Shifting the density of four strictly correlated dipoles on 8 sites of a square lattice

A finite lattice model has four dipoles, at most one per site. The sites are A (0,0), B (1,0), C (2,0), D (3,0), E (0,1), F (1,1), G (2,1), H (3,1):

  A B C D
  E F G H

The dipolar pair energy 400/r³ is rounded to w = 400, 141, 50, 36, 15, 13 at squared distances r² = 1, 2, 4, 5, 9, 10. For 0 ≤ x ≤ 0.8 the mean occupations are ρ = A 0.2 + x, B 0.3, C 0.8 − x, D 1 − x, E 0.3, F 0.2 + x, G 0.5, H 0.7. A plan is a mixture of configurations (lists of occupied sites) with these means, and V(x) is the least mean repulsion of any plan.

The pair energies are
    B   C   D   E   F   G   H
A 400  50  15 400 141  36  13
B     400  50 141 400 141  36
C         400  36 141 400 141
D              13  36 141 400
E                 400  50  15
F                     400  50
G                         400

Lower bounds. For a potential u on the sites, let c be the least of repulsion minus summed u over the 70 configurations. Averaging over a plan gives V(x) ≥ c + Σ u_i ρ_i(x), a line of slope u_A + u_F − u_C − u_D. Each u below is optimal at the stated x, and a configuration that attains c is in brackets.
1. At x = 0, u = (2, 422, 926, 658, 0, 163, 667, 632) has c = 1042 − 2253 = −1211 (ACDG) and Σuρ = 2334.3 − 1419x, so V ≥ 1123.3 − 1419x.
2. At x = 0.8, u = (656, 679, 175, 0, 658, 938, 679, 271) has c = 1168 − 2672 = −1504 (ABEG) and Σuρ = 1389.1 + 1419x, so V ≥ −114.9 + 1419x.
3. Lines 1 and 2 cross at x ≈ 0.44, where u = (0, 163, 280, 399, 14, 410, 760, 646) has c = 536 − 1336 = −800 (ACFH) and Σuρ = 1590.3 − 269x, so V ≥ 790.3 − 269x.
4. Lines 1 and 3 cross at x ≈ 0.29, where u = (14, 177, 669, 646, 0, 163, 655, 632) has c = 1042 − 1984 = −942 (ACDG) and Σuρ = 2039.6 − 1138x, so V ≥ 1097.6 − 1138x.
5. Lines 2 and 3 cross at x ≈ 0.54, where u = (623, 504, 0, 119, 483, 597, 480, 366) has c = 1040 − 2090 = −1050 (ABFH) and Σuρ = 1155.3 + 1101x, so V ≥ 105.3 + 1101x.
6. Lines 1 and 4 cross at x ≈ 0.09, where u = (14, 410, 902, 646, 0, 163, 655, 632) has c = 1042 − 2217 = −1175 (ACDG) and Σuρ = 2295.9 − 1371x, so V ≥ 1120.9 − 1371x.
7. Lines 3 and 4 cross at x ≈ 0.35, where u = (0, 163, 513, 632, 14, 410, 760, 646) has c = 536 − 1569 = −1033 (ACFH) and Σuρ = 2009.7 − 735x, so V ≥ 976.7 − 735x.
8. Lines 2 and 5 cross at x ≈ 0.69, where u = (481, 504, 0, 119, 483, 763, 504, 390) has c = 1040 − 2138 = −1098 (ABFH) and Σuρ = 1188.9 + 1125x, so V ≥ 90.9 + 1125x.

Upper bounds. At both ends, and wherever the highest line changes, a plan attains it:
x = 0: 0.2 ACDG + 0.2 BDGH + 0.2 CDEH + 0.2 CDFH + 0.1 BCDH + 0.1 CDEG costs 0.2·1042 + 0.2·1168 + 0.2·1005 + 0.2·1168 + 0.1·1427 + 0.1·1040 = 1123.3.
Lines 1 and 6, x = 2.4/48 = 0.05: 0.25 ACDG + 0.25 CDFH + 0.2 BDGH + 0.2 CDEH + 0.05 BCEH + 0.05 BDEG costs 0.25·1042 + 0.25·1168 + 0.2·1168 + 0.2·1005 + 0.05·769 + 0.05·536 = 1052.35.
Lines 6 and 4, x = 23.3/233 = 0.1: 0.2 ACDG + 0.2 BDGH + 0.2 CDEH + 0.2 CDFH + 0.1 ACFH + 0.1 BDEG costs 0.2·1042 + 0.2·1168 + 0.2·1005 + 0.2·1168 + 0.1·536 + 0.1·536 = 983.8.
Lines 4 and 7, x = 120.9/403 = 0.3: 0.3 ACFH + 0.3 BDEG + 0.2 ADGH + 0.2 CDFH costs 0.3·536 + 0.3·536 + 0.2·1005 + 0.2·1168 = 756.2.
Lines 7 and 3, x = 186.4/466 = 0.4: 0.4 ACFH + 0.2 BDEG + 0.1 ADFG + 0.1 ADFH + 0.1 BDGH + 0.1 DEGH costs 0.4·536 + 0.2·536 + 0.1·769 + 0.1·655 + 0.1·1168 + 0.1·1019 = 682.7.
Lines 3 and 5, x = 685/1370 = 0.5: 0.3 ACFH + 0.2 ADFG + 0.2 ADFH + 0.2 BEGH + 0.1 BDEG costs 0.3·536 + 0.2·769 + 0.2·655 + 0.2·783 + 0.1·536 = 655.8.
Lines 5 and 8, x = 14.4/24 = 0.6: 0.3 ADFG + 0.2 ACFH + 0.2 BEGH + 0.1 ABFH + 0.1 ADFH + 0.1 AEFH costs 0.3·769 + 0.2·536 + 0.2·783 + 0.1·1040 + 0.1·655 + 0.1·1019 = 765.9.
Lines 8 and 2, x = 205.8/294 = 0.7: 0.3 ADFG + 0.2 ABFH + 0.2 AEFH + 0.1 ACFH + 0.1 AFGH + 0.1 BEGH costs 0.3·769 + 0.2·1040 + 0.2·1019 + 0.1·536 + 0.1·1040 + 0.1·783 = 878.4.
x = 0.8: 0.3 ABFH + 0.2 ADFG + 0.2 AEFH + 0.2 AFGH + 0.1 AEFG costs 0.3·1040 + 0.2·769 + 0.2·1019 + 0.2·1040 + 0.1·1427 = 1020.3.
Mixing neighbouring plans attains it in between, so V is exact throughout. Its greatest sag below its end-to-end chord is 403.13, and relative to that the largest gap was 42% with 2 lines, 14% with 3, 12% with 4, 5.4% with 5 or 6 and 0.55% with 7.

At a kink two potentials are optimal, so their difference stops a combination of counts n from fluctuating:
x | slope | in every optimal plan
0.05 | −1419 → −1371 | 2n(A) + n(EFH) − n(C) = 1, and also n(BCD) = 2
0.1 | −1371 → −1138 | n(BC) = 1
0.3 | −1138 → −735 | 261n(F) + 119n(G) + 28n(EH) − 142n(C) = 147, and also n(CG) = 1
0.4 | −735 → −269 | n(CD) = 1
0.5 | −269 → 1101 | 903n(A) + 749n(E) + 621n(B) + 467n(F) = 1370, and also n(AB) = 1
0.6 | 1101 → 1125 | 83n(F) + 12n(GH) − 71n(A) = 24, and also n(AGH) = 2
0.7 | 1125 → 1419 | n(DH) = 1
For any bias b between −269 and 1101, V(x) − bx is least at x = 0.5.